Temple and Lehmann bounds for a Klapisch-type model potential in the d wave

In the continuum in three dimensions, H = −½∇² + V(r) in atomic units, with V(r) = −(1 + 10e^(−4r) + 2r e^(−2r))/r. Bound the lowest level E with ℓ = 2, using N-term polynomials in r times r³ e^(−0.35r) or in r² times r³ e^(−0.015r²) as reduced radial functions. Errors are relative to the binding energy.

Bounds are rounded outwards (lower ones down, upper ones up), and Temple's parameter ρ is rounded down. Errors and the gap come from the printed numbers.

Temple's bound, E ≥ ⟨H⟩ − σ²/(ρ − ⟨H⟩) with σ² = ⟨H²⟩ − ⟨H⟩², follows from (H − E)(H − ρ) ≥ 0. It needs a ρ above ⟨H⟩ and no higher than the rest of this sector's spectrum. Interval arithmetic shows V + 3/r² ≥ −0.02808 + 0.0038629888/sinh²(0.076r) − 0.0895225128 sech²(0.076r). That Pöschl–Teller potential, a constant plus ½[α²s(s − 1)/sinh²(αr) − α²b(b + 1) sech²(αr)] with α = 0.076, s = 1.76 and b = 5.09, adds ½[−α²(b − s − 2n)²] to that constant for n nodes. It therefore has its second level at −0.02808 + ½[−(0.076·1.33)²] ≈ −0.03319, so take ρ = −0.034. For reference, node counting gives −0.05569784 < E < −0.05569783. The tables give the N-term Ritz upper bound, that state's variance and Temple bound, and Lehmann's lower bound. Brackets give errors from the middle of the node count's interval.

For u = r³ e^(−0.35r), Hu/u = 0.05/r − 0.06125 − 2e^(−2r) − 10e^(−4r)/r. ⟨1/r⟩ = 7/60 ≈ 0.1166667, ⟨e^(−2r)⟩ = 823543/10460353203 ≈ 0.00007872994 and ⟨e^(−4r)/r⟩ = 823543/646752919740 ≈ 1.273350×10⁻⁶, so ⟨H⟩ ≈ −0.0555869. The square is 0.0025/r² − 0.006125/r + 0.0037515625 − 0.2e^(−2r)/r + 0.245e^(−2r) − e^(−4r)/r² + 1.225e^(−4r)/r + 4e^(−4r) + 40e^(−6r)/r + 100e^(−8r)/r², so ⟨H²⟩ ≈ 0.000040833 − 0.000714583 + 0.003751563 − 0.000007086 + 0.000019289 − 0.000001197 + 0.000001560 + 0.000006502 + 0.000006069 + 0.000005508 ≈ 0.00310846 and σ² ≈ 0.00001856. Temple subtracts 0.00001856/0.02159 ≈ 0.0008597.
With u normalized and ru added, the matrices of 1, H and H² are S ≈ [[1, 10], [10, 114.286]], H ≈ [[−0.0555869, −0.562924], [−0.562924, −6.00123]] and G ≈ [[0.00310846, 0.0315161], [0.0315161, 0.334107]]. From the unrounded entries, Ritz's equation is λ² + 0.07668697λ + 0.001169404 ≈ 0. Lehmann's bound, the best Temple bound in the span, is the root below ρ of det(G − ρH − λ(H − ρS)), here λ² + 0.03293835λ − 0.001316360 ≈ 0.
N | Ritz | its σ² | its Temple bound | Lehmann
1 | −0.05558 (0.21%) | 0.0000186 | −0.05645 (1.4%) | −0.05645 (1.4%)
2 | −0.055687 (0.019%) | 0.0000136 | −0.05632 (1.1%) | −0.05632 (1.1%)
3 | −0.0556911 (0.012%) | 0.0000127 | −0.05628 (1.0%) | −0.05618 (0.87%)
4 | −0.0556923 (0.0099%) | 0.0000120 | −0.05625 (0.99%) | −0.05618 (0.87%)
6 | −0.0556944 (0.0062%) | 0.0000101 | −0.05616 (0.83%) | −0.05608 (0.69%)
8 | −0.0556958 (0.0037%) | 8.09×10⁻⁶ | −0.05607 (0.67%) | −0.05600 (0.54%)
At N = 8 (80 ms), the Ritz state's innermost 1% of probability carries 99% of σ², and its outermost 1% carries under 1%. The node count's ρ = −0.0314 would take Lehmann's bound to −0.055781 (0.15%).

For u = r³ e^(−0.015r²), Hu/u = −1/r + 0.105 − 0.00045r² − 2e^(−2r) − 10e^(−4r)/r. ⟨1/r⟩ = 8√3/(75√π) ≈ 0.104235, ⟨r²⟩ = 350/3 ≈ 116.667, ⟨e^(−2r)⟩ ≈ 0.0000108719 and ⟨e^(−4r)/r⟩ ≈ 7.63688×10⁻⁸, so ⟨H⟩ ≈ −0.0517577. The square is 1/r² − 0.21/r + 0.011025 + 0.0009r − 0.0000945r² + 0.0000002025r⁴ + 4e^(−2r)/r − 0.42e^(−2r) + 0.0018r²e^(−2r) + 20e^(−4r)/r² − 2.1e^(−4r)/r + 4e^(−4r) + 0.009r e^(−4r) + 40e^(−6r)/r + 100e^(−8r)/r², so ⟨H²⟩ ≈ 0.01200000 − 0.02188939 + 0.01102500 + 0.00938117 − 0.01102500 + 0.00354375 + 0.00001587 − 0.00000457 + 0.00000022 + 0.00000125 − 0.00000016 + 0.00000045 + 2×10⁻⁹ + 0.00000028 + 0.00000020 ≈ 0.00304907 and σ² ≈ 0.00037021. Temple subtracts 0.00037021/0.017758 ≈ 0.02085.
Adding r²u gives S ≈ [[1, 116.667], [116.667, 17500]], H ≈ [[−0.0517577, −6.04877], [−6.04877, −762.724]] and G ≈ [[0.00304907, 0.343542], [0.343542, 42.9512]]. From the unrounded entries, Ritz's equation is λ² + 0.0661126λ + 0.000742947 ≈ 0. Lehmann's is λ² + 0.0410668λ − 0.00215975 ≈ 0.
N | Ritz | its σ² | its Temple bound | Lehmann
1 | −0.0517 (7.2%) | 0.000370 | −0.0727 (31%) | −0.0727 (31%)
2 | −0.0517 (7.2%) | 0.0003684 | −0.0726 (30%) | −0.0714 (28%)
3 | −0.0544 (2.3%) | 0.000233 | −0.0659 (18%) | −0.0622 (12%)
4 | −0.05455 (2.1%) | 0.0002334 | −0.0660 (18%) | −0.0621 (11%)
6 | −0.05518 (0.93%) | 0.000175 | −0.0635 (14%) | −0.0597 (7.2%)
8 | −0.05541 (0.52%) | 0.0001388 | −0.0619 (11%) | −0.0587 (5.4%)
At N = 8 (2.1 s), the Ritz state's innermost 1% of probability carries 72% of σ², and its outermost 1% carries 2%.

With ρ = −0.034, the tables give at best −0.05600 ≤ E ≤ −0.0556958, a gap of 0.55%.